Raising a lower bound a few operators at a time: 8 electrons in 6 orbitals of performic acid with its O4–H6 bond stretched to 1.40 Å

Performic acid (CH₂O₃, SMILES O=COO, with its heavy atoms numbered from the left), with its O4–H6 bond stretched from 0.99 to 1.40 Å. We keep 8 electrons in 6 localized RHF/6-31G* orbitals, and freeze the other 24. Filled in the mean field: 1 = s(O4), 2 = σ(O3–O4), 3 = σ(O4–H6), 4 = p(O4). Empty: 5 = σ*(O4–H6), 6 = σ*(O3–O4).

Let a_p and b_p remove an up and a down electron from orbital p, and E_pq = a_p†a_q + b_p†b_q. Then H = Σ h_pq E_pq + ½ Σ (pq|rs) (E_pq E_rs − δ_qr E_ps) is defined by these rounded integrals, with h_pq = h_qp and (pq|rs) = (qp|rs) = (rs|pq). Any others are set to zero. That can drop small repulsion integrals, apart from their mean field, which we add to h. With that and the rounding, this H is only a model of the active space. Energies are in millihartree.
h11 = −5396, h22 = −4742, h33 = −4670, h44 = −4977, h55 = −3298, h66 = −4200, h12 = −326, h13 = −307, h15 = −17, h16 = 79, h23 = −224, h25 = 56, h26 = 862, h35 = −1032, h36 = 48, h56 = −22
(11|11) = 879, (11|22) = 528, (11|33) = 587, (11|44) = 750, (11|55) = 449, (11|66) = 607, (22|22) = 768, (22|33) = 484, (22|44) = 555, (22|55) = 375, (22|66) = 712, (33|33) = 706, (33|44) = 619, (33|55) = 573, (33|66) = 523, (44|44) = 792, (44|55) = 463, (44|66) = 608, (55|55) = 602, (55|66) = 402, (66|66) = 727
(12|12) = 37, (13|13) = 56, (14|14) = 131, (15|15) = 39, (16|16) = 72, (23|23) = 23, (24|24) = 27, (26|26) = 220, (34|34) = 43, (35|35) = 169, (36|36) = 27, (45|45) = 17, (46|46) = 30
(11|13) = −26, (11|15) = −38, (11|16) = 33, (11|25) = −28, (11|26) = −184, (11|35) = 191, (11|36) = 23, (11|56) = 37, (22|12) = 48, (22|16) = −79, (22|23) = 34, (22|25) = −16, (22|26) = 35, (22|35) = 121, (22|36) = −28, (33|13) = 65, (33|15) = 43, (33|23) = 18, (33|26) = −139, (33|35) = 108, (33|36) = −16, (44|12) = 29, (44|13) = 27, (44|23) = 16, (44|26) = −174, (44|35) = 184, (55|13) = 33, (55|15) = 38, (55|25) = 19, (55|26) = −88, (55|35) = −30, (66|12) = 32, (66|16) = −53, (66|23) = 24, (66|25) = −17, (66|26) = −18, (66|35) = 148, (66|36) = −18
(12|13) = −16, (12|15) = −16, (12|16) = −47, (12|26) = −23, (13|15) = 44, (13|16) = 22, (13|35) = 16, (14|24) = 26, (14|34) = 36, (14|45) = 16, (14|46) = −23, (15|16) = 21, (16|36) = 15, (23|36) = −23, (24|46) = −26, (26|35) = −67, (34|45) = 24, (36|56) = 17

E₀ is the lowest energy of this finite-basis H for 8 electrons with total spin 0. ⟨H⟩ is linear in the moments γ_pq = ⟨E_pq⟩ and Γ(pq|rs) = ⟨E_pq E_rs⟩ − δ_qr γ_ps, the spin-free one- and two-electron reduced density matrices (RDMs). As H is real, we can take the state to be real, with γ_pq = γ_qp and Γ(pq|rs) = Γ(rs|pq) = Γ(qp|sr). Minimizing ⟨H⟩ over all values of the moments that meet a chosen set of necessary conditions is a semidefinite program, and gives a lower bound (the variational 2-RDM method, or bootstrap).

Our operators are the excitations E_pq, the triplet excitations M_pq = √6 b_p†a_q, the singlet pairs S_pq = b_q a_p + b_p a_q, the triplet pairs T_pq = √6 a_q a_p, the hole pairs S† and T†, and c_p = √2 a_p and c†. The square roots only clear fractions. Averaging a state over all directions of its spin leaves γ and Γ unchanged, so we always do so, for trial states too. Then γ and Γ determine the averages of our operators' products. Normal ordering gives
⟨E_pq†E_rs⟩ = δ_pr γ_qs + Γ(qp|rs)
⟨M_pq†M_rs⟩ = 3δ_pr γ_qs − Γ(qp|rs) − 2Γ(qs|rp)
⟨S_pq†S_rs⟩ = Γ(pr|qs) + Γ(ps|qr)
For holes, add 2δ_pq w_rs + 2δ_rs w_pq − δ_ps w_rq − δ_rq w_ps to each Γ(pq|rs), where w = δ − γ.

The N-representability conditions that we impose are:
- Sum rules, two for the number of electrons and one for the total spin: Σ γ_pp = 8, Σ_r Γ(pq|rr) = 7γ_pq and Σ_r Γ(pr|rq) = −2γ_pq.
- Box bounds: 0 ≤ γ_pp ≤ 2, 0 ≤ Γ(pp|qq) ≤ 4, and any other γ is within ±1 and Γ within ±2.
- ⟨A†A⟩ ≥ 0 for each single operator A above.
- The square O†O has ⟨O†O⟩ ≥ 0 for every real combination O of the operators in a chosen basis, so that their moment matrix ⟨A†B⟩ is positive semidefinite. It has a block for each type of operator, and the constant 1 counts as type E. Complete blocks give the P (S, T), Q (S†, T†) and G (E, M) conditions.

This H is small enough to diagonalize, so we do that first. To make a trial state, we take the main kets of the exact lowest state, and optimize and round their amplitudes. This trial state, which we don't normalize, gives an upper bound. In its kets, pq creates the singlet pair a_p†b_q† + a_q†b_p†, and pp creates a_p†b_p†.
ψ = 200|11 22 33 44⟩ − 32|11 22 44 55⟩ − 27|11 33 44 66⟩ − 8|11 22 35 44⟩ − 7|22 33 44 66⟩ + 6|11 26 35 44⟩ − 6|13 22 44 55⟩ + 5|11 44 55 66⟩ − 4|11 22 33 66⟩ − 4|12 33 44 66⟩ + 4|15 22 33 44⟩ − 4|22 33 44 55⟩ − 3|11 22 44 66⟩ − 2|11 22 33 55⟩ − 2|11 23 44 55⟩ − 2|11 26 33 44⟩ + 2|11 26 44 55⟩ − 2|22 33 44 56⟩ − |11 23 44 66⟩ + |11 35 44 66⟩ + |12 44 55 66⟩ + |13 44 55 66⟩
Its energy is U ≈ −23035.602, and its correlation energy, counted from its first ket, is 69. The orbitals hold 1.99, 1.96, 1.94, 2.00, 0.06 and 0.04 electrons, each rounded separately. By the gap we mean U minus the lower bound, and by a gain or loss a rise or fall of the lower bound. We also solve with complete blocks beforehand, and use that bound and E₀ to judge our progress and decide when to stop.

We start with the operators that come nearest to annihilating ψ, those whose ⟨A†A⟩ in ψ is under 0.3 times its average over all states with this number and spin:
Block E: all but the constant, E11, E22, E33, E44, E51, E52, E53, E54, E61, E62, E63 and E64
Block M: all but M51, M52, M53, M54, M61, M62, M63 and M64
Block S: S15, S16, S25, S26, S35, S36, S45, S46, S55, S56, S66
Block S†: all but S55†, S56† and S66†
Block T: all but T12, T13, T14, T23, T24 and T34
Block T†: all but T36† and T56†
Block c: c5, c6
Block c†: all but c5† and c6†
The bound is then −24531.

At each step we look for single operators or small groups that would rule out the current minimizer, and shortlist them, mainly by cheap estimates that use ψ. We try each candidate by solving again, and keep the one that raises the bound most per operator. Those that we show or work through are picked afterwards: the winner, and a sample that favours large gains and violations. Choices are made before rounding, and ties or very near ties are broken arbitrarily. Gains, losses and computed bounds follow from the rounded gaps, so a very small gain or loss shows as zero. Moments, matrix entries, weights and other diagnostics are each rounded from unrounded values, so they can disagree in the last digits, or show as zero when small. Numbers are computed in floating point unless they are called proved. Proved bounds are rounded outwards, and the windows between them come from the printed numbers, as do percentages. By the minimizer we mean the optimal moments, taken near their analytic centre if they aren't unique.

In tables, O combines the new operators, and perhaps some already in the basis, so that its square has a negative average at the minimizer.

Steps 1 to 3, showing only what we keep:
step | gap | add | O | ⟨O†O⟩ | in ψ | gain
1 | 1495 | S66† | S11† + S13† + S66† | −12 | 3.6 | 718
2 | 777 | E53 | E35 + 0.6 E53 | −1.7 | 0.39 | 521
3 | 255.9 | M51 | M15 − 0.6 M51 | −5.2 | 2.0 | 154.6

The dual solution is a certificate: it writes ⟨H⟩ as the bound plus nonnegative terms, such as weighted squares. A term's slack is its value in ψ, so the slacks add up to the gap and show where the bound, or ψ, falls short. In a tight certificate, an operator's square can therefore have a large weight only if the operator nearly annihilates ψ. A certificate's split into squares isn't unique, so squares that we quote in different places can come from different splits.

Step 4. The gap is 101.3. We try 26 candidates, and show 8.
(a) The minimizer has Γ(26|35) = 0.41 (0.11 in ψ; coefficient −134 in ⟨H⟩, counting every term with this moment), Γ(33|66) = 0.171 (0.08 in ψ), γ22 = 1.91, γ66 = 0.104, Γ(22|55) = 0.19, Γ(25|36) = 0, Γ(25|52) = −0.09 and Γ(36|63) = −0.088. For O = M36 + 0.15 M52,
⟨O†O⟩ = [3γ66 − 2Γ(33|66) − Γ(36|63)] + 0.0225[3γ22 − 2Γ(22|55) − Γ(25|52)] − 0.3[Γ(25|36) + 2Γ(26|35)] = 0.058 + 0.122 − 0.246 = −0.066, against 0.088 in ψ.
Adding M52 gains 0.0.
(b) The minimizer has Γ(45|45) = −2 (−0.02 in ψ; coefficient 17 in ⟨H⟩), Γ(44|44) = 2.00 and Γ(55|55) = 0.02. For O = S55 + 0.6 S44,
⟨O†O⟩ = 2Γ(55|55) + 0.72Γ(44|44) + 2.4Γ(45|45) = 0.04 + 1.44 − 4.80 = −3.32, against 1.5 in ψ.
Adding S44 gains 33.1.
(c) The minimizer has γ44 = 2.00 and γ55 = 0.12. For O = S44† + 0.6 S55†,
⟨O†O⟩ = [4 − 4γ44 + 2Γ(44|44)] + 0.36[4 − 4γ55 + 2Γ(55|55)] + 2.4Γ(45|45) = 0.00 + 1.28 − 4.80 = −3.52, against 1.3 in ψ.
Adding S55† gains 46.9.
Gains from other candidates: E54 → 30.3; M53 → 9.6; M54 → 32.4; M63 → 0.7; S33 → 11.3.
We keep S55†, which puts a singlet pair into σ*(O4–H6). To see why S33† and S55† go together, note that S33†|11 22 44 55⟩ = S55†|11 22 33 44⟩. These kets have amplitudes −32 and 200 in ψ, so they cancel in S33† + 0.16 S55†. Its square averages to 0.0016 in ψ, against 0.10 for S33† alone. The new certificate has S55† in the square of S33† + 0.31 S11† + 0.21 S55† + 0.16 S44† + …, with weight 128, and its cross terms with S55† supply all of the coefficient 17 of Γ(45|45) in ⟨H⟩.

If a square averages to −v at the minimizer, forcing it up to zero should raise the bound by about kv²/2, where k is its stiffness. A new operator often gains more than that, since it allows other squares too. One extra solve gives the stiffness of every square: 1/k = gᵀ(∇²Φ)⁻¹g, where g is the gradient of that average with respect to the independent moments, and Φ = −μ Σ log det is the interior-point solver's barrier, summed over the blocks and scalar inequalities, at the central path's point with μ = gap/200. These estimates can be a poor guide, so we leave them out at steps where box bounds account for much of the gap, and out of a step's table, or its set of worked examples, if that has an estimate far above the gap.

Step 5. The gap is 54.4. We try 26 candidates, and show 10.
Slack in each block or other part of the certificate, leaving out any that rounds to zero: E 28, M 9, S 4, S† 12, T† 1.
Terms with most slack, taking at most one from each block: the square of E26 − 0.44 E35 − 0.3 E53 − 0.13 E12 + … with weight 223 has 25; the square of S22† + 0.39 S11† + 0.26 S66† + 0.2 S13† + … with weight 199 has 9.
(a) The minimizer has Γ(55|55) = 0.020 (0.055 in ψ), Γ(35|35) = −0.36 (−0.31 in ψ; coefficient 169 in ⟨H⟩) and Γ(33|33) = 1.92. For O = S55 + 0.2 S33,
⟨O†O⟩ = 2Γ(55|55) + 0.08Γ(33|33) + 0.8Γ(35|35) = 0.040 + 0.154 − 0.288 = −0.094, against 0.017 in ψ.
Adding S33 would give the enlarged matrix the lowest eigenvalue −0.10, whose eigenvector's square has stiffness 530, which suggests a gain of 2.7. It gains 6.6.
(b) The minimizer has Γ(26|35) = 0.42 (0.11 in ψ; coefficient −134 in ⟨H⟩). For A = E26, B = E35, C = E53 and D = E62,
⟨A†A⟩ = γ66 + Γ(26|62) = 0.10
⟨A†B⟩ = Γ(26|53) = −0.07, ⟨B†B⟩ = γ55 + Γ(35|53) = 0.08
⟨A†C⟩ = Γ(26|35) = 0.42, ⟨B†C⟩ = Γ(35|35) = −0.36, ⟨C†C⟩ = γ33 + Γ(35|53) = 1.91
⟨A†D⟩ = Γ(26|26) = −0.41, ⟨B†D⟩ = Γ(26|35) = 0.42, ⟨C†D⟩ = Γ(26|53) = −0.07, ⟨D†D⟩ = γ22 + Γ(26|62) = 1.89
So O = A − B − 0.4C + 0.4D has ⟨O†O⟩ = −0.34, against 0.16 in ψ.
Adding E62 would give eigenvalue −0.16 and stiffness 27, so we expect 0.3. It gains 31.6.
Gains from other candidates: E61 → 2.5; M52 → 0.0; M53 → 1.6; M61 → 2.9; M62 → 3.0; S22 → 6.2; S56† → 3.4; T36† → 0.4.
We keep E62, which moves an electron from σ(O3–O4) to σ*(O3–O4). Note that E26|11 33 44 66⟩ = E62|11 22 33 44⟩. These kets have amplitudes −27 and 200 in ψ, so they cancel in E26 + 0.14 E62. Its square averages to 0.0087 in ψ, against 0.044 for E26 alone. The new certificate has E62 in the square of E26 − 0.33 E35 − 0.23 E12 + 0.19 E62 + …, with weight 348, and its cross terms with E62 supply 132 of the coefficient 220 of Γ(26|26) in ⟨H⟩.

Step 6. The gap is 22.80. We try 26 candidates, and show 9.
Slack by part: E 7.9, M 7.6, S 2.2, S† 4.5, T† 0.6.
(a) The minimizer has Γ(15|36) = 0.32 (0.00 in ψ; coefficient 0 in ⟨H⟩). For A = M16, B = M35 and C = M53,
⟨A†A⟩ = 3γ66 − 2Γ(11|66) − Γ(16|61) = 0.05
⟨A†B⟩ = −2Γ(13|56) − Γ(16|53) = 0.00, ⟨B†B⟩ = 3γ55 − 2Γ(33|55) − Γ(35|53) = 0.21
⟨A†C⟩ = −2Γ(15|36) − Γ(16|35) = −0.62, ⟨B†C⟩ = −3Γ(35|35) = 1.11, ⟨C†C⟩ = 3γ33 − 2Γ(33|55) − Γ(35|53) = 5.71
So O = A − 0.9B + 0.3C has ⟨O†O⟩ = −0.24, against 0.16 in ψ.
Adding M53 would give eigenvalue −0.18 and stiffness 29, so we expect 0.47. It gains 1.52.
(b) The minimizer has Γ(55|55) = 0.021 (0.055 in ψ), Γ(35|35) = −0.37 (−0.31 in ψ; coefficient 169 in ⟨H⟩) and Γ(33|33) = 1.91. For O = S55 + 0.2 S33,
⟨O†O⟩ = 2Γ(55|55) + 0.08Γ(33|33) + 0.8Γ(35|35) = 0.042 + 0.153 − 0.296 = −0.101, against 0.017 in ψ.
Adding S33 would give eigenvalue −0.10 and stiffness 560, so we expect 2.8. It gains 5.46.
(c) The minimizer has Γ(15|36) = 0.32 (0.00 in ψ; coefficient 0 in ⟨H⟩), γ11 = 1.98, γ66 = 0.077, Γ(15|51) = −0.08 and Γ(36|63) = −0.069. For O = E36 − 0.2 E51,
⟨O†O⟩ = [γ66 + Γ(36|63)] + 0.04[γ11 + Γ(15|51)] − 0.4Γ(15|36) = 0.008 + 0.076 − 0.128 = −0.044, against 0.081 in ψ.
Adding E51 would give eigenvalue −0.058 and stiffness 120, so we expect 0.20. It gains 0.99.
Gains from other candidates: E61 → 2.50; M53 and M61 → 4.70; M61 → 3.73; S22 → 2.59; S56† → 3.97; T36† → 0.87.
We keep S33, which takes a singlet pair from σ(O4–H6). Note that S55|11 22 44 55⟩ = S33|11 22 33 44⟩. These kets have amplitudes −32 and 200 in ψ, so they cancel in S55 + 0.16 S33. Its square averages to 0.011 in ψ, against 0.11 for S55 alone. The new certificate has S33 in the square of S55 − 0.62 S35 + 0.21 S25 + 0.14 S33 + …, with weight 101, and its cross terms with S33 supply 57 of the coefficient 169 of Γ(35|35) in ⟨H⟩.

Step 7. The gap is 17.34. We try 30 candidates, and show 10.
Terms with most slack: the square of M16 + 0.37 M22 + 0.28 M56 + 0.26 M12 + … with weight 58 has 3.8; the square of E26 − 0.34 E12 − 0.24 E35 + 0.17 E66 + … with weight 362 has 2.7; the square of S11† + 0.44 S13† + 0.43 S22† + 0.4 S44† + … with weight 134 has 1.9.
The off-diagonal moments that lower the minimizer's energy most, relative to ψ, are Γ(11|35) = −0.17 (−0.13 in ψ; coefficient 382 in ⟨H⟩), Γ(35|44) = −0.17 (−0.13 in ψ; coefficient 368 in ⟨H⟩) and Γ(22|35) = −0.17 (−0.12 in ψ; coefficient 242 in ⟨H⟩).
The minimizer has Γ(16|25) = 0.18 (0.00 in ψ; coefficient 0 in ⟨H⟩) and Γ(15|16) = −0.14 (−0.02 in ψ; coefficient 42 in ⟨H⟩). For A = E25, B = E15, C = E16 and D = E61,
⟨A†A⟩ = γ55 + Γ(25|52) = 0.013
⟨A†B⟩ = Γ(15|52) = −0.003, ⟨B†B⟩ = γ55 + Γ(15|51) = 0.009
⟨A†C⟩ = Γ(16|52) = −0.001, ⟨B†C⟩ = γ56 + Γ(15|61) = −0.001, ⟨C†C⟩ = γ66 + Γ(16|61) = 0.015
⟨A†D⟩ = Γ(16|25) = 0.182, ⟨B†D⟩ = Γ(15|16) = −0.142, ⟨C†D⟩ = Γ(16|16) = −0.11, ⟨D†D⟩ = γ11 + Γ(16|61) = 1.93
So O = A − 0.9B − 0.7C − 0.2D has ⟨O†O⟩ = −0.044, against 0.062 in ψ.
Adding E61 would give eigenvalue −0.029 and stiffness 1100, so we expect 0.46. It gains 2.23.
Other candidates:
add | lowest eigenvector of the enlarged matrix | eigenvalue −v | eigenvector's square in ψ | k | kv²/2 | gain
E33 | 0.9 E35 − 0.2 E15 + 0.2 E53 + 0.06 E33 + … | −0.010 | 0.0066 | 6700 | 0.34 | 0.87
E51 | 0.8 E36 + 0.4 E35 − 0.3 E16 − 0.2 E51 + … | −0.033 | 0.042 | 220 | 0.12 | 0.60
E63 | 0.9 E15 + 0.2 E23 + 0.1 E25 − 0.1 E63 + … | −0.033 | 0.038 | 24 | 0.01 | 0.30
M53 | 0.7 M16 − 0.5 M35 + 0.2 M15 + 0.2 M53 + … | −0.13 | 0.059 | 40 | 0.34 | 0.60
M53, M61 | 0.7 M16 − 0.6 M35 + 0.3 M15 + 0.2 M53 + … | −0.20 | 0.092 | 7.7 | 0.15 | 3.40
M61 | 0.7 M16 + 0.5 M15 − 0.3 M35 − 0.1 M61 + … | −0.066 | 0.11 | 290 | 0.63 | 2.80
S11 | 0.8 S55 + 0.5 S66 + 0.2 S35 + 0.07 S11 + … | −0.0094 | 0.036 | 560 | 0.02 | 0.22
S22 | 0.9 S66 + 0.3 S26 + 0.2 S35 + 0.1 S22 + … | −0.045 | 0.013 | 590 | 0.60 | 1.07
S56† | 0.6 S11† − 0.5 S13† − 0.4 S23† + 0.2 S56† + … | −0.10 | 0.070 | 1.7 | 0.01 | 3.09
We keep S56†, which puts a singlet pair into σ*(O4–H6) and σ*(O3–O4). The new certificate has S56† in the square of S11† − 0.12 S33† + 0.11 S16† + 0.05 S56† + …, with weight 201, and its cross terms with S56† supply 37 of the coefficient 42 of Γ(15|16) in ⟨H⟩.

Step 8. The gap is 14.25. We try 25 candidates, and show 10.
Slack by part: E 4.6, M 4.3, S 0.9, S† 4.1, T† 0.4.
add | eigenvector | −v | in ψ | k | kv²/2 | gain
E22 | 0.8 E35 + 0.4 E26 − 0.2 E16 + 0.06 E22 + … | −0.011 | 0.0080 | 7600 | 0.46 | 1.10
E33 | 0.9 E35 + 0.3 E26 − 0.2 E15 + 0.06 E33 + … | −0.010 | 0.0067 | 7900 | 0.40 | 0.90
E44 | 0.9 E35 + 0.3 E26 − 0.2 E15 + 0.06 E44 + … | −0.010 | 0.0072 | 8600 | 0.43 | 0.97
E61 | 0.7 E16 − 0.5 E26 + 0.3 E36 + 0.07 E61 + … | −0.0076 | 0.0092 | 13000 | 0.38 | 1.03
E63 | 0.9 E25 − 0.3 E23 + 0.3 E36 + 0.1 E63 + … | −0.024 | 0.022 | 620 | 0.18 | 0.44
M53, M62 | 0.7 M26 + 0.6 M35 − 0.2 M15 − 0.2 M16 + … | −0.17 | 0.029 | 54 | 0.78 | 1.66
M62 | 0.8 M26 + 0.4 M35 − 0.3 M16 − 0.2 M62 + … | −0.068 | 0.039 | 280 | 0.65 | 1.59
S13 | 0.9 S55 + 0.2 S66 + 0.2 S33 − 0.08 S13 + … | −0.0094 | 0.012 | 1600 | 0.07 | 0.58
S22 | 0.9 S66 + 0.3 S26 + 0.2 S35 + 0.1 S22 + … | −0.061 | 0.014 | 880 | 1.6 | 2.63
T36† | 0.8 T26† + 0.3 T36† − 0.3 T25† + 0.2 T16† + … | −0.013 | 0.010 | 3600 | 0.30 | 0.79
We keep S22, which takes a singlet pair from σ(O3–O4). Note that S66|11 33 44 66⟩ = S22|11 22 33 44⟩. These kets have amplitudes −27 and 200 in ψ, so they cancel in S66 + 0.14 S22. Its square averages to 0.011 in ψ, against 0.082 for S66 alone. The new certificate has S22 in the square of S66 + 0.66 S26 − 0.23 S16 + 0.16 S22 + …, with weight 54, and its cross terms with S22 supply 34 of the coefficient 220 of Γ(26|26) in ⟨H⟩.

Step 9. The gap is 11.62. We try 30 candidates, and show 10.
Terms with most slack: the square of E26 − 0.24 E35 + 0.16 E62 − 0.13 E53 + … with weight 367 has 2.0; the square of S35† − 0.79 S33† + 0.54 S13† + 0.48 S23† + … with weight 45 has 1.2; the square of S66 + 0.7 S26 + 0.62 S55 − 0.48 S35 + … with weight 41 has 1.0.
add | eigenvector | −v | in ψ | k | kv²/2 | gain
E11 | 0.9 E35 − 0.2 E15 + 0.2 E26 + 0.06 E11 + … | −0.014 | 0.0084 | 10000 | 1.0 | 1.49
E22 | 0.9 E35 + 0.3 E26 − 0.2 E15 + 0.06 E22 + … | −0.014 | 0.0083 | 9700 | 1.0 | 1.46
E33 | 0.9 E35 + 0.2 E26 − 0.2 E15 + 0.06 E33 + … | −0.013 | 0.0082 | 9900 | 0.84 | 1.39
M53 | 0.8 M35 + 0.4 M26 + 0.3 M33 − 0.2 M53 + … | −0.047 | 0.036 | 240 | 0.27 | 0.53
M53, M61, M62 | 0.6 M35 + 0.6 M26 − 0.2 M16 − 0.2 M15 + … | −0.15 | 0.026 | 45 | 0.51 | 1.38
M53, M62 | 0.7 M35 + 0.6 M26 − 0.2 M53 − 0.1 M16 + … | −0.13 | 0.025 | 48 | 0.41 | 0.93
M61 | 0.7 M16 − 0.4 M55 + 0.3 M15 − 0.04 M61 + … | −0.0093 | 0.0079 | 4000 | 0.17 | 0.35
M64 | 0.8 M46 + 0.6 M42 − 0.2 M41 − 0.04 M64 + … | −0.0049 | 0.0027 | 2500 | 0.03 | 0.11
S12 | 0.9 S66 + 0.4 S26 − 0.2 S16 − 0.07 S12 + … | −0.010 | 0.010 | 9000 | 0.45 | 0.58
T36† | 0.7 T26† − 0.4 T25† + 0.4 T36† − 0.2 T35† + … | −0.013 | 0.014 | 3300 | 0.28 | 0.57
We keep E11, which counts the electrons in s(O4).

Step 10. The gap is 10.13. We try 29 candidates, and show 7.
Slack by part: E 3.1, M 1.9, S 1.7, S† 3.0, T† 0.4.
(a) The minimizer has Γ(25|36) = −0.25 (−0.06 in ψ; coefficient 0 in ⟨H⟩) and Γ(23|56) = 0.035 (0.016 in ψ; coefficient 0 in ⟨H⟩). For A = M35, B = M26 and C = M53,
⟨A†A⟩ = 3γ55 − 2Γ(33|55) − Γ(35|53) = 0.185
⟨A†B⟩ = −2Γ(23|56) − Γ(26|53) = −0.023, ⟨B†B⟩ = 3γ66 − 2Γ(22|66) − Γ(26|62) = 0.13
⟨A†C⟩ = −3Γ(35|35) = 0.98, ⟨B†C⟩ = −2Γ(25|36) − Γ(26|35) = 0.34, ⟨C†C⟩ = 3γ33 − 2Γ(33|55) − Γ(35|53) = 5.73
So O = A + 0.6B − 0.2C has ⟨O†O⟩ = −0.040, against 0.056 in ψ.
Adding M53 would give eigenvalue −0.058 and stiffness 170, so we expect 0.29. It gains 0.65.
(b) The minimizer has Γ(16|63) = −0.007 (0.000 in ψ; coefficient 30 in ⟨H⟩) and Γ(16|61) = −0.047 (−0.042 in ψ; coefficient 72 in ⟨H⟩). For A = E16, B = E36, C = E61 and D = E62,
⟨A†A⟩ = γ66 + Γ(16|61) = 0.0098
⟨A†B⟩ = Γ(16|63) = −0.0073, ⟨B†B⟩ = γ66 + Γ(36|63) = 0.0124
⟨A†C⟩ = Γ(16|16) = −0.088, ⟨B†C⟩ = Γ(16|36) = −0.024, ⟨C†C⟩ = γ11 + Γ(16|61) = 1.94
⟨A†D⟩ = Γ(16|26) = 0.071, ⟨B†D⟩ = Γ(26|36) = 0.029, ⟨C†D⟩ = γ12 + Γ(16|62) = 0.00, ⟨D†D⟩ = γ22 + Γ(26|62) = 1.95
So O = A + 0.6B + 0.05C − 0.05D has ⟨O†O⟩ = −0.0039, against 0.0033 in ψ.
Adding E61 would give eigenvalue −0.0071 and stiffness 21000, so we expect 0.53. It gains 0.89.
Gains from other candidates: E51 → 0.80; M53 and M62 → 1.14; S11 → 0.51; S11, S12 and S23 → 1.26; T36† → 0.76.
We keep E61, which moves an electron from s(O4) to σ*(O3–O4).

Step 11. The gap is 9.24. We try 27 candidates, and show 7.
add | eigenvector | −v | in ψ | k | kv²/2 | gain
E51 | 0.7 E35 − 0.4 E15 − 0.3 E16 − 0.06 E51 + … | −0.0063 | 0.0058 | 25000 | 0.50 | 0.86
E63 | 0.9 E25 − 0.3 E23 + 0.2 E36 + 0.1 E63 + … | −0.019 | 0.022 | 600 | 0.11 | 0.43
M53 | 0.7 M35 + 0.4 M26 − 0.3 M15 − 0.2 M53 + … | −0.052 | 0.037 | 190 | 0.26 | 0.63
M53, M62 | 0.7 M26 + 0.6 M35 − 0.2 M15 − 0.2 M53 + … | −0.14 | 0.024 | 41 | 0.40 | 1.12
S11 | 0.8 S66 + 0.4 S55 + 0.3 S26 + 0.04 S11 + … | −0.0069 | 0.0082 | 13000 | 0.31 | 0.52
S11, S44 | 0.8 S66 + 0.4 S55 + 0.3 S26 − 0.2 S35 + … | −0.014 | 0.0087 | 5200 | 0.51 | 0.93
T36† | 0.8 T26† + 0.3 T36† − 0.3 T25† + 0.2 T16† + … | −0.013 | 0.010 | 4100 | 0.35 | 0.74
We keep E51, which moves an electron from s(O4) to σ*(O4–H6).

Step 12. The gap is 8.38. We try 26 candidates, and show 10.
Off the diagonal, the energy is lowered most by Γ(26|35) = 0.16 (0.11 in ψ; coefficient −134 in ⟨H⟩), Γ(11|35) = −0.142 (−0.128 in ψ; coefficient 382 in ⟨H⟩) and Γ(35|44) = −0.142 (−0.127 in ψ; coefficient 368 in ⟨H⟩).
add | eigenvector | −v | in ψ | k | kv²/2 | gain
E22 | 0.4 E26 + 0.3 E22 + 0.3 E32 − 0.3 E11 + … | −0.0057 | 0.010 | 15000 | 0.24 | 0.44
E64 | 0.8 E46 + 0.5 E42 − 0.1 E41 + 0.03 E64 + … | −0.0014 | 0.00086 | 4500 | <0.01 | 0.03
M53 | 0.7 M35 + 0.4 M26 + 0.3 M33 − 0.2 M53 + … | −0.036 | 0.028 | 260 | 0.17 | 0.48
M53, M62 | 0.7 M26 + 0.6 M35 + 0.2 M33 − 0.2 M15 + … | −0.10 | 0.016 | 46 | 0.23 | 0.94
M62 | 0.8 M26 + 0.3 M33 − 0.3 M66 − 0.1 M62 + … | −0.025 | 0.023 | 690 | 0.22 | 0.54
S11 | 0.8 S66 + 0.4 S55 + 0.4 S26 + 0.04 S11 + … | −0.0070 | 0.0083 | 13000 | 0.32 | 0.51
S11, S12, S44 | 0.9 S66 + 0.3 S55 + 0.3 S26 + 0.1 S22 + … | −0.017 | 0.0059 | 4500 | 0.65 | 1.19
S12 | 0.9 S66 + 0.5 S26 − 0.1 S16 − 0.04 S12 + … | −0.0037 | 0.0085 | 24000 | 0.16 | 0.27
S13 | 0.8 S55 − 0.4 S66 − 0.4 S35 − 0.06 S13 + … | −0.0047 | 0.0026 | 9000 | 0.10 | 0.34
T36† | 0.8 T26† + 0.3 T36† − 0.3 T25† + 0.2 T16† + … | −0.014 | 0.0092 | 4300 | 0.42 | 0.87
We keep T36†, which puts a triplet pair into σ(O4–H6) and σ*(O3–O4).

Step 13. The gap is 7.51. We try 26 candidates, and show 7.
Terms with most slack: the square of S66 + 0.73 S26 + 0.56 S55 − 0.3 S35 + … with weight 47 has 1.1; the square of E35 − 0.88 E26 + 0.22 E53 − 0.19 E62 + … with weight 194 has 0.8; the square of S11† + 0.67 S44† + 0.48 S13† + 0.34 S33† + … with weight 132 has 0.8.
(a) The minimizer has Γ(25|36) = −0.22 (−0.06 in ψ; coefficient 0 in ⟨H⟩) and Γ(23|56) = 0.035 (0.016 in ψ; coefficient 0 in ⟨H⟩). For A = M26, B = M35, C = M53 and D = M62,
⟨A†A⟩ = 3γ66 − 2Γ(22|66) − Γ(26|62) = 0.12
⟨A†B⟩ = −2Γ(23|56) − Γ(26|53) = −0.026, ⟨B†B⟩ = 3γ55 − 2Γ(33|55) − Γ(35|53) = 0.17
⟨A†C⟩ = −2Γ(25|36) − Γ(26|35) = 0.28, ⟨B†C⟩ = −3Γ(35|35) = 0.96, ⟨C†C⟩ = 3γ33 − 2Γ(33|55) − Γ(35|53) = 5.75
⟨A†D⟩ = −3Γ(26|26) = 0.81, ⟨B†D⟩ = −2Γ(25|36) − Γ(26|35) = 0.28, ⟨C†D⟩ = −2Γ(23|56) − Γ(26|53) = −0.03, ⟨D†D⟩ = 3γ22 − 2Γ(22|66) − Γ(26|62) = 5.82
So O = A + B − 0.2C − 0.2D has ⟨O†O⟩ = −0.23, against 0.043 in ψ.
Adding M53 and M62 would give eigenvalue −0.13 and stiffness 49, so we expect 0.41. They gain 1.18, and separately they gain 0.59 and 0.70.
(b) The minimizer has Γ(25|36) = −0.22 (−0.06 in ψ; coefficient 0 in ⟨H⟩) and Γ(23|56) = 0.035 (0.016 in ψ; coefficient 0 in ⟨H⟩). For A = M26, B = M35 and C = M62,
⟨A†A⟩ = 3γ66 − 2Γ(22|66) − Γ(26|62) = 0.120
⟨A†B⟩ = −2Γ(23|56) − Γ(26|53) = −0.026, ⟨B†B⟩ = 3γ55 − 2Γ(33|55) − Γ(35|53) = 0.17
⟨A†C⟩ = −3Γ(26|26) = 0.805, ⟨B†C⟩ = −2Γ(25|36) − Γ(26|35) = 0.28, ⟨C†C⟩ = 3γ22 − 2Γ(22|66) − Γ(26|62) = 5.82
So O = A + 0.4B − 0.16C has ⟨O†O⟩ = −0.018, against 0.031 in ψ.
Adding M62 would give eigenvalue −0.032 and stiffness 630, so we expect 0.32. It gains 0.70.
Gains from other candidates: E22 → 0.70; E63 → 0.25; M53 → 0.59; S11 and S44 → 0.91; T56† → 0.06.
We keep M62, which moves an electron from σ(O3–O4) to σ*(O3–O4) and flips its spin. Note that M26|11 33 44 66⟩ = −M62|11 22 33 44⟩. These kets have amplitudes −27 and 200 in ψ, so they cancel in M26 − 0.14 M62. Its square averages to 0.0029 in ψ, against 0.11 for M26 alone. The new certificate has M62 in the square of M26 + 0.59 M11 − 0.5 M22 − 0.5 M66 − 0.14 M62 + …, with weight 25, and its cross terms with M62 supply −10 of the coefficient −36 of Γ(26|66) in ⟨H⟩.

Step 14. The gap is 6.81. We try 25 candidates, and show 8.
add | eigenvector | −v | in ψ | k | kv²/2 | gain
E22 | 0.6 E26 + 0.3 E22 + 0.3 E35 − 0.3 E16 + … | −0.0037 | 0.0035 | 25000 | 0.17 | 0.57
E44 | 0.5 E26 − 0.5 E35 − 0.4 E16 − 0.1 E44 + … | −0.00041 | 0.0032 | 58000 | <0.01 | 0.04
E63 | 0.6 E25 − 0.5 E23 + 0.4 E36 + 0.07 E63 + … | −0.0045 | 0.013 | 3800 | 0.04 | 0.13
M53 | 0.7 M35 + 0.6 M26 − 0.3 M66 − 0.1 M53 + … | −0.055 | 0.0094 | 210 | 0.32 | 0.48
M61 | 0.7 M16 − 0.4 M26 + 0.3 M15 − 0.05 M61 + … | −0.013 | 0.010 | 2400 | 0.20 | 0.37
S11 | 0.8 S66 + 0.4 S55 + 0.4 S26 + 0.04 S11 + … | −0.0068 | 0.0089 | 14000 | 0.32 | 0.45
S11, S44 | 0.8 S66 + 0.4 S55 + 0.3 S26 − 0.1 S16 + … | −0.013 | 0.0092 | 5100 | 0.43 | 0.82
T56† | 0.6 T35† − 0.5 T12† + 0.4 T23† + 0.03 T56† + … | −0.0036 | 0.0076 | 5500 | 0.04 | 0.08
We keep E22, which counts the electrons in σ(O3–O4). The sum E22 + E66 counts the electrons in σ(O3–O4) and σ*(O3–O4) together, and that number fluctuates much less than its parts: its variance is 0.0082 in ψ, against 0.075 for E22 alone. The new certificate has E22 in the square of E26 − 0.24 E16 + 0.24 E22 + 0.17 E66 + …, with weight 268.

Step 15. The gap is 6.24. We try 24 candidates, and show 10.
Slack by part: E 1.7, M 1.1, S 1.3, S† 1.7, T† 0.4.
Off the diagonal, the energy is lowered most by Γ(26|35) = 0.138 (0.115 in ψ; coefficient −134 in ⟨H⟩), Γ(11|35) = −0.135 (−0.128 in ψ; coefficient 382 in ⟨H⟩) and Γ(35|44) = −0.134 (−0.127 in ψ; coefficient 368 in ⟨H⟩).
add | eigenvector | −v | in ψ | k | kv²/2 | gain
1 | 0.4 E26 + 0.3 E66 + 0.3 E22 − 0.6 + … | −0.0018 | 0.0016 | 260000 | 0.42 | 0.62
E33 | 0.4 E55 + 0.4 E33 − 0.4 E66 − 0.4 E22 + … | −0.0078 | 0.0027 | 12000 | 0.37 | 0.94
E64 | 0.8 E46 + 0.5 E42 − 0.2 E43 + 0.03 E64 + … | −0.0012 | 0.00064 | 5600 | <0.01 | 0.02
M53 | 0.7 M35 + 0.5 M26 − 0.3 M66 − 0.1 M53 + … | −0.057 | 0.010 | 210 | 0.34 | 0.51
M61 | 0.7 M16 − 0.4 M26 + 0.3 M15 − 0.05 M61 + … | −0.013 | 0.011 | 1900 | 0.16 | 0.29
M63 | 0.5 M16 + 0.5 M36 − 0.4 M26 − 0.03 M63 + … | −0.0027 | 0.021 | 3400 | 0.01 | 0.05
S11 | 0.8 S66 + 0.4 S55 + 0.2 S26 + 0.05 S11 + … | −0.0076 | 0.0089 | 12000 | 0.35 | 0.41
S11, S12 | 0.9 S66 + 0.3 S55 + 0.2 S26 − 0.1 S16 + … | −0.012 | 0.0058 | 8000 | 0.58 | 0.62
S13 | 0.9 S55 − 0.3 S35 − 0.3 S66 − 0.06 S13 + … | −0.0053 | 0.0025 | 7700 | 0.11 | 0.34
T56† | 0.6 T26† − 0.4 T16† + 0.4 T12† − 0.03 T56† + … | −0.0024 | 0.0047 | 8200 | 0.02 | 0.05
We keep E33, which counts the electrons in σ(O4–H6). The sum E33 + E55 counts the electrons in σ(O4–H6) and σ*(O4–H6) together, and that number fluctuates much less than its parts: its variance is 0.0057 in ψ, against 0.11 for E33 alone. The new certificate has E33 in the square of E35 − 0.91 E55 − 0.83 E33 + 0.8 E22 + …, with weight 64.

Step 16. The gap is 5.30. We try 23 candidates, and show 9.
(a) The minimizer has Γ(46|46) = −0.08 (−0.04 in ψ; coefficient 30 in ⟨H⟩) and Γ(44|66) = 0.093 (0.088 in ψ). For A = M46, B = M42 and C = M64,
⟨A†A⟩ = 3γ66 − 2Γ(44|66) − Γ(46|64) = 0.0101
⟨A†B⟩ = 3γ26 − Γ(24|46) − 2Γ(26|44) = −0.0041, ⟨B†B⟩ = 3γ22 − 2Γ(22|44) − Γ(24|42) = 0.012
⟨A†C⟩ = −3Γ(46|46) = 0.253, ⟨B†C⟩ = −3Γ(24|64) = 0.00, ⟨C†C⟩ = 3γ44 − 2Γ(44|66) − Γ(46|64) = 5.84
So O = A + 0.3B − 0.04C has ⟨O†O⟩ = −0.0022, against 0.0028 in ψ.
Adding M64 would give eigenvalue −0.0040 and stiffness 4500, so we expect 0.04. It gains 0.08.
(b) The minimizer has Γ(25|36) = −0.11 (−0.06 in ψ; coefficient 0 in ⟨H⟩) and Γ(23|56) = 0.023 (0.016 in ψ; coefficient 0 in ⟨H⟩). For A = M26, B = M35, C = M53 and D = M62,
⟨A†A⟩ = 3γ66 − 2Γ(22|66) − Γ(26|62) = 0.117
⟨A†B⟩ = −2Γ(23|56) − Γ(26|53) = −0.008, ⟨B†B⟩ = 3γ55 − 2Γ(33|55) − Γ(35|53) = 0.163
⟨A†C⟩ = −2Γ(25|36) − Γ(26|35) = 0.079, ⟨B†C⟩ = −3Γ(35|35) = 0.944, ⟨C†C⟩ = 3γ33 − 2Γ(33|55) − Γ(35|53) = 5.76
⟨A†D⟩ = −3Γ(26|26) = 0.80, ⟨B†D⟩ = −2Γ(25|36) − Γ(26|35) = 0.08, ⟨C†D⟩ = −2Γ(23|56) − Γ(26|53) = −0.01, ⟨D†D⟩ = 3γ22 − 2Γ(22|66) − Γ(26|62) = 5.84
So O = A + B − 0.2C − 0.15D has ⟨O†O⟩ = −0.048, against 0.020 in ψ.
Adding M53 would give eigenvalue −0.043 and stiffness 390, so we expect 0.36. It gains 0.48.
Gains from other candidates: E52 and E63 → 0.30; E63 → 0.19; E64 → 0.04; S11, S12 and S44 → 0.57; S11 and S44 → 0.41; S44 → 0.18; T56† → 0.04.
We keep M53, which moves an electron from σ(O4–H6) to σ*(O4–H6) and flips its spin. The new certificate has M53 in the square of M35 − 0.94 M11 − 0.75 M66 − 0.49 M55 − 0.17 M53 + …, with weight 21, and its cross terms with M53 supply −10 of the coefficient −60 of Γ(35|55) in ⟨H⟩.

Step 17. The gap is 4.82. We try 22 candidates, and show 10.
Terms with most slack: the square of E35 − 0.79 E26 − 0.43 E55 − 0.27 E33 + … with weight 200 has 0.8; the square of S11† + 0.86 S44† + 0.58 S33† + 0.54 S13† + … with weight 83 has 0.7.
add | eigenvector | −v | in ψ | k | kv²/2 | gain
E44 | 0.6 E26 − 0.6 E35 − 0.3 E44 + 0.2 E55 + … | −0.0011 | 0.0020 | 46000 | 0.03 | 0.22
E63 | 0.6 E16 − 0.5 E26 + 0.4 E36 + 0.03 E63 + … | −0.0013 | 0.0023 | 53000 | 0.04 | 0.10
M52 | 0.5 M35 + 0.5 M56 − 0.3 M23 + 0.021 M52 + … | −0.0017 | 0.041 | 2000 | <0.01 | 0.02
M61 | 0.6 M16 − 0.5 M26 − 0.4 M35 − 0.04 M61 + … | −0.0054 | 0.0056 | 4300 | 0.06 | 0.07
S11 | 0.9 S66 + 0.5 S55 + 0.1 S26 + 0.04 S11 + … | −0.0067 | 0.010 | 11000 | 0.25 | 0.21
S11, S12, S44 | 0.9 S66 + 0.4 S55 + 0.1 S22 + 0.1 S33 + … | −0.019 | 0.0076 | 4200 | 0.76 | 0.74
S11, S23, S44 | 0.9 S66 + 0.5 S55 + 0.1 S26 + 0.1 S22 + … | −0.017 | 0.010 | 4200 | 0.61 | 0.61
S11, S44 | 0.9 S66 + 0.4 S55 + 0.1 S22 + 0.1 S26 + … | −0.015 | 0.011 | 4600 | 0.52 | 0.52
S44 | 0.9 S66 + 0.4 S55 + 0.1 S26 + 0.05 S44 + … | −0.0083 | 0.015 | 5200 | 0.18 | 0.22
T56† | 0.7 T16† + 0.5 T15† + 0.4 T13† + 0.017 T56† + … | −0.0010 | 0.0029 | 14000 | 0.01 | 0.01
We keep S11 and S44.

Step 18. The gap is 4.30. We try 16 candidates, and show 8.
Off the diagonal, the energy is lowered most by Γ(35|44) = −0.136 (−0.127 in ψ; coefficient 368 in ⟨H⟩), Γ(11|35) = −0.137 (−0.128 in ψ; coefficient 382 in ⟨H⟩), Γ(26|35) = 0.135 (0.115 in ψ; coefficient −134 in ⟨H⟩) and Γ(22|35) = −0.134 (−0.125 in ψ; coefficient 242 in ⟨H⟩).
add | eigenvector | −v | in ψ | k | kv²/2 | gain
1 | 0.5 E26 − 0.4 E35 + 0.2 E55 − 0.6 + … | −0.00024 | 0.0012 | 690000 | 0.02 | 0.13
E52 | 0.7 E35 − 0.4 E12 − 0.3 E16 − 0.03 E52 + … | −0.00081 | 0.0033 | 39000 | 0.01 | 0.08
E63 | 0.6 E16 − 0.6 E26 + 0.3 E36 + 0.03 E63 + … | −0.0015 | 0.0028 | 50000 | 0.06 | 0.13
E64 | 0.8 E46 + 0.5 E42 − 0.3 E43 + 0.025 E64 + … | −0.00057 | 0.00034 | 8800 | <0.01 | 0.02
M61 | 0.6 M16 − 0.5 M35 + 0.4 M15 − 0.04 M61 + … | −0.0039 | 0.0024 | 5900 | 0.04 | 0.07
M61, M63 | 0.5 M16 − 0.5 M26 − 0.5 M35 + 0.3 M36 + … | −0.0064 | 0.0076 | 4100 | 0.08 | 0.13
S12 | S66 + 0.1 S22 + 0.07 S36 − 0.05 S12 + … | −0.0048 | 0.0034 | 16000 | 0.18 | 0.22
T56† | 0.7 T16† + 0.4 T15† − 0.3 T26† + 0.019 T56† + … | −0.0014 | 0.0027 | 12000 | 0.01 | 0.03
We keep S12, which takes a singlet pair from s(O4) and σ(O3–O4).

Step 19. The gap is 4.08. We try 15 candidates, and show 6.
Slack by part: E 1.62, M 0.73, S 0.60, S† 0.79, T† 0.34.
add | eigenvector | −v | in ψ | k | kv²/2 | gain
E63 | 0.6 E26 − 0.6 E16 − 0.3 E36 − 0.04 E63 + … | −0.0018 | 0.0033 | 41000 | 0.07 | 0.16
M52 | 0.7 M35 + 0.4 M12 + 0.3 M26 + 0.018 M52 + … | −0.0013 | 0.015 | 6900 | 0.01 | 0.03
M61 | 0.6 M16 − 0.5 M35 + 0.4 M15 − 0.03 M61 + … | −0.0035 | 0.0021 | 7000 | 0.04 | 0.07
S13 | 0.9 S55 − 0.3 S35 − 0.3 S66 − 0.05 S13 + … | −0.0035 | 0.0023 | 11000 | 0.07 | 0.17
S23 | 0.9 S66 + 0.4 S55 + 0.2 S26 − 0.04 S23 + … | −0.0030 | 0.0051 | 11000 | 0.05 | 0.11
T56† | 0.8 T16† + 0.4 T15† − 0.3 T26† + 0.018 T56† + … | −0.0011 | 0.0020 | 15000 | 0.01 | 0.03
We keep S13, which takes a singlet pair from s(O4) and σ(O4–H6).

With 20 operators added, the bound is −23039.51 and the gap is 3.91. We stop here, because little is left to gain in this way.

To judge what completing one block would gain, we can add up kv²/2 over the negative eigenvectors that it would have at the last minimizer:
block | lowest eigenvalue | Σ kv²/2 | gain
E | −0.0025 | 0.15 | 0.44
M | −0.0075 | 0.09 | 0.21
S | −0.0041 | 0.07 | 0.15
T | 0.0071 | 0 | 0.00
T† | −0.0020 | 0.02 | 0.04
Completing every block, which gives all of P, Q and G, would leave a gap of 3.26. Adding the T1 and T2 conditions as well, ⟨O†O + OO†⟩ ≥ 0 for every cubic O, would leave 0.803.

Call an orbital full if it holds over 1.5 electrons in ψ, empty if under 0.5, and otherwise half-full. This is what the bound loses when a whole class of operators is taken out of the basis, leaving aside the constant and any linear operators:
block | takes electrons from | puts them into | operators | loss
E | full | full | 15 | 3.51
E | empty | full | 8 | 207.6
E | full | empty | 4 | 204.1
E | empty | empty | 4 | 1.00
M | full | full | 16 | 1.05
M | empty | full | 8 | 0.99
M | full | empty | 3 | 1.00
M | empty | empty | 4 | 0.51
S | full, full | – | 6 | 1.49
S | empty, full | – | 8 | 0.81
S | empty, empty | – | 3 | 1.58
S† | – | full, full | 10 | 20.11
S† | – | empty, full | 8 | 3.10
S† | – | empty, empty | 3 | 10.69
T | empty, full | – | 8 | 0.00
T | empty, empty | – | 1 | 0.00
T† | – | full, full | 6 | 1.29
T† | – | empty, full | 8 | 1.93

The sum-of-squares certificate for the conditions that we chose, rounded to rational numbers and verified in exact arithmetic, proves E₀ ≥ −23039.52. These are some of its main squares:
weight | operator | slack
468 | E26 + 0.17 E22 + 0.15 E16 − 0.14 E35 + … | 0.64
267 | S11† + 0.22 S13† + 0.14 S44† + 0.1 S33† + … | 0.20
256 | E35 − 0.22 E55 + 0.16 E15 + 0.15 E53 + … | 0.59
72 | S22† + 0.34 S12† − 0.25 S16† + 0.19 S26† + … | 0.07
61 | S66 + 0.14 S22 + 0.11 S35 + 0.09 S26 + … | 0.21
58 | S55 − 0.69 S35 + 0.23 S25 + 0.13 S33 + … | 0.27

With the trial state, we have proved −23039.52 ≤ E₀ ≤ −23035.60, a window of 3.92, or 5.7% of ψ's correlation energy. Our earlier diagonalization gave E₀ ≈ −23036.32, so the lower bound is off by 3.20 and the upper by 0.72.